A quantum dot of twelve unit cubes in three layers

Layer 1:
A · ·
B · ·
C · ·

Layer 2:
D · ·
E F G
H I J

Layer 3:
· · ·
K · ·
L · ·

Layers are stacked along z, with x to the right and y up the page. Bound the lowest eigenvalue λ of the continuum −∇² in the union of A to L, with ψ = 0 on its surface. Where is the coarse lower bound's slack?

Bounds are rounded outwards (lower ones down, upper ones up). Gaps come from the printed bounds.

Enlarging the dot lowers λ, so the enclosing 3×3×3 box gives λ ≥ π²(1/9 + 1/9 + 1/9) ≥ 3.289. The ball of the same volume 12, with a radius just under 1.4203, lies lower too (Faber–Krahn), so λ ≥ π²/1.4203² ≥ 4.892. Along a wall-to-wall chord of length ℓ, the kinetic energy is at least π²/ℓ² per unit probability. Summed over the axis-parallel chords through a point, 1/ℓ² is 1/9 + 1/9 + 1/9 = 1/3 in E and H; 1/9 + 1/9 + 1 = 11/9 in B and C; 1/9 + 1/4 + 1 = 49/36 in A, D, F, G, I, J, K and L. So λ ≥ π²/3 ≥ 3.289.

A plane section, which costs at least its own lowest level (certified separately), can replace two of the chords. Each cube then pays for its section and for the chord normal to it.

normal | sections and their lower bounds | a cheapest cube | λ ≥
x | ABCDEHKL 2.72; FI, GJ 12.33 | E: 2.72 + π²/9 | 3.81
y | BEFGK, CHIJL 8.00; AD 12.33 | B: 8.00 + π²/9 | 9.09
z | DEFGHIJ 3.47; ABC 10.96; KL 12.33 | E: 3.47 + π²/9 | 4.56

The inscribed 1×3×2 box ABCDEH gives λ ≤ 49π²/36 ≤ 13.44. A better trial state mixes the normalized ground states of three boxes, each extended by zero: u₁ on ABCDEH (1×3×2, level 13.44), u₂ on BCEHKL (1×2×3, level 13.44) and u₃ on EFGHIJ (3×2×1, level 13.44). Where they overlap, (∫uᵢuⱼ, ∫∇uᵢ·∇uⱼ) is (0.656, 7.92) for u₁u₂; (0.174, 0.812) for u₁u₃; (0.256, 1.20) for u₂u₃. These are rounded to the safe side, and ψ = 5u₁ + 8u₂ + 10u₃ has ∫ψ² ≥ 299.84 and ∫|∇ψ|² ≤ 3446.96, so λ ≤ 11.50.

Hersch's method gives each shared face its own number p, and adds p∫ψ² over that face to the energy on one side and −p∫ψ² on the other, which changes nothing in total. Each cube then separates into intervals with these Robin coefficients at their ends (∞ at walls), and λ is at least the lowest cube's level. The table gives each interval's two coefficients and its ground state, with rounded constants and coordinates measured within the cube, and adds up the exact levels, each rounded down.

cube | x ends: ground state | y | z | level ≥
A | (∞, ∞): sin(πx) | (−1.1, ∞): sinh(0.553(1−y)) | (∞, −1): z | 9.86 − 0.31 = 9.55
B | (∞, ∞): sin(πx) | (0.3, 1.1): cos(1.07y − 0.27) | (∞, −1.5): sinh(1.29z) | 9.86 + 1.14 − 1.66 = 9.34
C | (∞, ∞): sin(πx) | (∞, −0.3): sin(1.35y) | (∞, −1.6): sinh(1.43z) | 9.86 + 1.82 − 2.04 = 9.64
D | (∞, ∞): sin(πx) | (−2.2, ∞): sinh(2.14(1−y)) | (1, ∞): sin(2.03(1−z)) | 9.86 − 4.58 + 4.11 = 9.39
E | (∞, 1.9): sin(2.27x) | (0.2, 2.2): sin(1.22(1−y) + 0.51) | (1.5, 2): cos(1.63z − 0.74) | 5.14 + 1.49 + 2.65 = 9.28
F | (−1.9, 1.8): cosh(1.90(1−x) + 1.8) | (0.3, ∞): sin(1.74(1−y)) | (∞, ∞): sin(πz) | −3.62 + 3.03 + 9.86 = 9.27
G | (−1.8, ∞): sinh(1.68(1−x)) | (−0.1, ∞): sin(1.50(1−y)) | (∞, ∞): sin(πz) | −2.82 + 2.26 + 9.86 = 9.30
H | (∞, 1.5): sin(2.17x) | (∞, −0.2): sin(1.43y) | (1.6, 1.6): cos(1.58z − 0.79) | 4.72 + 2.05 + 2.50 = 9.27
I | (−1.5, 1.9): sinh(1.48(1−x) + 1.0) | (∞, −0.3): sin(1.35y) | (∞, ∞): sin(πz) | −2.20 + 1.82 + 9.86 = 9.48
J | (−1.9, ∞): sinh(1.80(1−x)) | (∞, 0.1): sin(1.63y) | (∞, ∞): sin(πz) | −3.24 + 2.66 + 9.86 = 9.28
K | (∞, ∞): sin(πx) | (0.4, ∞): sin(1.79(1−y)) | (−2, ∞): sinh(1.92(1−z)) | 9.86 + 3.20 − 3.67 = 9.39
L | (∞, ∞): sin(πx) | (∞, −0.4): sin(1.26y) | (−1.6, ∞): sinh(1.43(1−z)) | 9.86 + 1.59 − 2.04 = 9.41

Hence λ ≥ 9.27, set by F and H, which beats the planes' 9.09. Subdividing tightens this. Each row below uses the optimal p on its grid for the lower bound, and Rayleigh–Ritz with piecewise triquadratic functions for the upper one. Graded parts grow as 1:3:5 from both ends.

parts per side | numbers p | functions | lower | upper | gap/upper | time
1 | 16 | 33 | 9.34 | 10.38 | 10% | 10 ms
2 equal | 208 | 483 | 9.49 | 10.22 | 7.1% | 40 ms
4 equal | 1984 | 4935 | 9.77 | 10.13 | 3.6% | 0.4 s
4 graded | 1984 | 4935 | 9.87 | 10.11 | 2.4% | 0.5 s
6 graded | 7056 | 17963 | 9.96 | 10.09 | 1.3% | 3.1 s

With undivided cubes, the best p makes all 12 levels equal, and their Lagrange multipliers act as probabilities. On the best trial state the 12 inequalities have a total slack of 10.09 − 9.34 ≈ 0.75. The shares, uncertified, are:

cube | multiplier | trial probability | slack
E | 38.2% | 38.4% | 50.6%
H | 22.4% | 25.1% | 27.0%
F | 9.6% | 8.4% | 5.7%
I | 7.5% | 6.9% | 2.7%
B | 6.9% | 6.8% | 3.7%
K | 4.4% | 4.0% | 3.5%
C | 3.4% | 3.6% | 2.3%
L | 3.4% | 3.3% | 2.2%
D | 2.6% | 2.0% | 2.2%
A | 1.2% | 0.9% | 0.1%
the other two together | 0.4% | 0.6% | <0.1%